Density-matrix bounds for the H₈⁻ cube as it expands, (9e, 8o)

The 8 protons form a cube with the edge r = 0.8, 1, 1.3, 1.6, 2, 2.5 and 3 Å. At each point H is the Coulomb Hamiltonian of 9 electrons in the 8 natural orbitals of a ²B₃g CASSCF/6-31G solution. This finite model is defined by its integrals in double precision, and its lower bounds say nothing about the continuum.

Orbitals at 1 Å (D2h labels; main atomic weights):
1 (ag): σ; H3/H4/H5/H6 1s 50%, H1/H2/H7/H8 1s 48%
2 (b₂u): σ
3 (b₁u): σ; H3/H4/H5/H6 1s 51%, H1/H2/H7/H8 1s 49%
4 (b₃u): σ
5 (b₃g), 6 (b₂g): σ*
7 (ag): σ*; H1/H2/H7/H8 1s 51%, H3/H4/H5/H6 1s 48%
8 (b₁u): σ*; H1/H2/H7/H8 1s 48%, H3/H4/H5/H6 1s 47%

E(r) is H's lowest doublet eigenvalue, in millihartree (mEh) from −3.849 hartree. The correlation energy will mean its depth below Φ, the high-spin determinant of these orbitals with most weight in that state. How do the lower bounds hold up along this path, and what do they prove about its shape?

Energy bounds are rounded outwards (lower ones down, upper ones up). The gaps and percentages that follow come from the printed numbers.

⟨H⟩ is linear in the one- and two-electron density matrices (the moments), so its minimum under conditions that every state obeys is a lower bound, here certified in interval arithmetic. The minimizing moments are called the optimum. With annihilators a, occupations n = a†a and their total N, ⟨B†B⟩ ≥ 0 for any linear combination B of monomials aa (D), a†a† (Q) or a†a (G). For aaa (T1) or a†aa (T2), the three-electron terms cancel in ⟨B†B + BB†⟩ ≥ 0. With S_z = S = 1/2, the sum rules are ⟨X(N↑ − 5)⟩ = ⟨X(N↓ − 4)⟩ = ⟨XS₊⟩ = 0 for X = 1 or a†a.

Full CI gives the trial state Ψ (²B₃g), which is numerically exact, so the gaps below are the lower bounds' own slack.
r | natural occupations | weight of Φ | correlation energy | E ≤
0.8 Å | 2.00 1.99 1.98 1.97 1.00 0.03 0.02 0.01 | 0.97 | 56.6 | 381.978
1 Å | 1.99 1.98 1.96 1.95 1.01 0.05 0.05 0.01 | 0.94 | 75.7 | −75.463
1.3 Å | 1.98 1.95 1.92 1.90 1.01 0.11 0.10 0.04 | 0.86 | 111 | −264.94
1.6 Å | 1.94 1.89 1.83 1.79 1.01 0.22 0.21 0.10 | 0.73 | 163 | −243.34
2 Å | 1.84 1.77 1.65 1.59 1.01 0.46 0.42 0.26 | 0.46 | 267 | −161.8
2.5 Å | 1.67 1.61 1.45 1.40 1.02 0.69 0.64 0.52 | 0.24 | 413 | −102.2
3 Å | 1.56 1.49 1.33 1.32 1.03 0.80 0.77 0.71 | 0.14 | 535 | −70.17
At 2 Å, 2.5 Å and 3 Å, Φ is a poor reference. It may lie well above the Hartree–Fock determinant, which would make the relative gaps there look smaller.

Lower bounds, with each gap as a share of the correlation energy:
r | DQ | DQG | DQG+T1 | DQG+T1+T2
0.8 Å | 241.0 (249%) | 366.08 (28%) | 377.02 (8.8%) | 381.787 (0.34%)
1 Å | −283 (274%) | −99.7 (32%) | −84.06 (11%) | −76.018 (0.73%)
1.3 Å | −896 (569%) | −307.6 (38%) | −283.23 (16%) | −267.06 (1.9%)
1.6 Å | −1135 (547%) | −309.7 (41%) | −275.8 (20%) | −251.07 (4.7%)
2 Å | −1165 (376%) | −244.7 (31%) | −204.2 (16%) | −183.5 (8.1%)
2.5 Å | −1044 (228%) | −177.7 (18%) | −135.9 (8.2%) | −124.6 (5.4%)
3 Å | −900 (155%) | −127.5 (11%) | −91.6 (4.0%) | −86.72 (3.1%)
mean seconds | 0.09 | 0.1 | 0.3 | 2.0

Next is the DQG optimum, uncertified. An eigenvalue is the least value of a condition's mean square over B with coefficients of norm 1 (– if above −10⁻⁵). At 1.3 Å, 1.6 Å, 2 Å, 2.5 Å and 3 Å another doublet is so close that the optimum may resemble a mixture of states.
r | DQG gap | largest difference from Ψ's occupations | T1 eigenvalue | T2 eigenvalue | gap closed by T1
0.8 Å | 15.898 | 0.0076 | −0.011 | −0.016 | 69%
1 Å | 24.237 | 0.020 | −0.021 | −0.029 | 65%
1.3 Å | 42.66 | 0.16 | −0.041 | −0.054 | 57%
1.6 Å | 66.36 | 0.31 | −0.082 | −0.088 | 51%
2 Å | 82.9 | 0.29 | −0.14 | −0.13 | 49%
2.5 Å | 75.5 | 0.22 | −0.13 | −0.16 | 55%
3 Å | 57.33 | 0.17 | −0.15 | −0.19 | 63%

At 0.8 Å, Ψ has the leading weights |22221000⟩ 0.969, |22111110⟩ 0.0075, |22201200⟩ 0.0053 (digits are occupations of that point's natural orbitals, in order). The DQG optimum violates T1, for example on orbitals 2 [σ] and 5, 7 [σ*]. Take B₁ = a₇↓a₇↑a₅↓ and B₂ = a₅↓a₂↓a₂↑ (braces are anticommutators).
rounded mean of | Ψ | DQG
{B₁†, B₁} = n₅↓n₇↑n₇↓ + (1−n₅↓)(1−n₇↑)(1−n₇↓) = 1 − n₅↓ − n₇↑ − n₇↓ + n₅↓n₇↑ + n₅↓n₇↓ + n₇↑n₇↓ | 0.979 | 0.982
{B₂†, B₂} = n₂↑n₂↓n₅↓ + (1−n₂↑)(1−n₂↓)(1−n₅↓) | 0.004 | 0.002
{B₁†, B₂} = [n₅↓ + (1−n₅↓)]a†₇↑a†₇↓a₂↓a₂↑ = a†₇↑a†₇↓a₂↓a₂↑ | −0.056 | −0.072
In the last column the cross term's size exceeds the Cauchy–Schwarz limit √(0.982×0.002) = 0.044. For B = B₁ + 10B₂, ⟨B†B + BB†⟩ = 0.982 + 100×0.002 − 20×0.072 = −0.258, against 0.259 in Ψ. Alone, this 2×2 block, the better of two tried, gives E ≥ 366.39, closing 1.9% of the gap.

At 1 Å, Ψ has the leading weights |22221000⟩ 0.940, |22111110⟩ 0.014, |22201200⟩ 0.0099. The DQG optimum violates T1, for example on orbitals 2 [σ] and 7, 8 [σ*]. For B = a₈↑a₇↑a₂↓, {B†, B} = n₂↓n₇↑n₈↑ + (1−n₂↓)(1−n₇↑)(1−n₈↑) = 1 − n₂↓ − n₇↑ − n₈↑ + n₂↓n₇↑ + n₂↓n₈↑ + n₇↑n₈↑ has the mean 0.005 in Ψ, but −0.006 in that optimum. Alone, this inequality gives E ≥ −99.3, closing 1.7% of the gap.

That optimum also violates T2, for example on orbitals 3 [σ] and 5, 7 [σ*]. For B = a†₇↓a₅↓a₃↓, {B†, B} = n₃↓n₅↓(1−n₇↓) + (1−n₃↓)(1−n₅↓)n₇↓ = n₇↓ + n₃↓n₅↓ − n₃↓n₇↓ − n₅↓n₇↓ has the mean 0.009 in Ψ, but −0.005 in that optimum. Alone, this inequality gives E ≥ −99.5, closing 0.8% of the gap.

At 2 Å, where the DQG gap is largest in mEh, Ψ has the leading weights |22221000⟩ 0.464, |22111110⟩ 0.104, |22201200⟩ 0.070. The DQG optimum violates T2, for example on orbitals 3 [σ] and 7, 8 [σ*]. For B = a†₇↓a₈↑a₃↓, {B†, B} = n₃↓(1−n₇↓)n₈↑ + (1−n₃↓)n₇↓(1−n₈↑) = n₇↓ − n₃↓n₇↓ + n₃↓n₈↑ − n₇↓n₈↑ has the mean 0.108 in Ψ, but −0.040 in that optimum. Alone, this inequality gives E ≥ −244.5, closing 0.2% of the gap.

That optimum also violates T1, for example on orbitals 3, 4 [σ] and 6 [σ*]. Take B₁ = a₄↓a₄↑a₃↓ and B₂ = a₆↓a₆↑a₃↓.
rounded mean of | Ψ | DQG
{B₁†, B₁} = n₃↓n₄↑n₄↓ + (1−n₃↓)(1−n₄↑)(1−n₄↓) = 1 − n₃↓ − n₄↑ − n₄↓ + n₃↓n₄↑ + n₃↓n₄↓ + n₄↑n₄↓ | 0.624 | 0.719
{B₂†, B₂} = n₃↓n₆↑n₆↓ + (1−n₃↓)(1−n₆↑)(1−n₆↓) | 0.172 | 0.003
{B₁†, B₂} = [n₃↓ + (1−n₃↓)]a†₄↑a†₄↓a₆↓a₆↑ = a†₄↑a†₄↓a₆↓a₆↑ | −0.261 | −0.183
In the last column the cross term's size exceeds the Cauchy–Schwarz limit √(0.719×0.003) = 0.046. For B = B₁ + 3B₂, ⟨B†B + BB†⟩ = 0.719 + 9×0.003 − 6×0.183 = −0.352, against 0.606 in Ψ. Alone, this 2×2 block gains next to nothing.

One point's lower bound and another's upper bound enclose E(3 Å) − E(1.3 Å), which the trial energies put at 194.77.
conditions | at least | at most | width over that
DQG | −127.5 − (−264.94) = 137.44 | −70.17 − (−307.6) = 237.43 | 51%
DQG+T1 | −91.6 − (−264.94) = 173.34 | −70.17 − (−283.23) = 213.06 | 20%
DQG+T1+T2 | −86.72 − (−264.94) = 178.22 | −70.17 − (−267.06) = 196.89 | 9.6%
DQG+T1+T2 proves that 1.3 Å is the lowest of these points in this orbital space, whereas DQG+T1 cannot rule out 1.6 Å.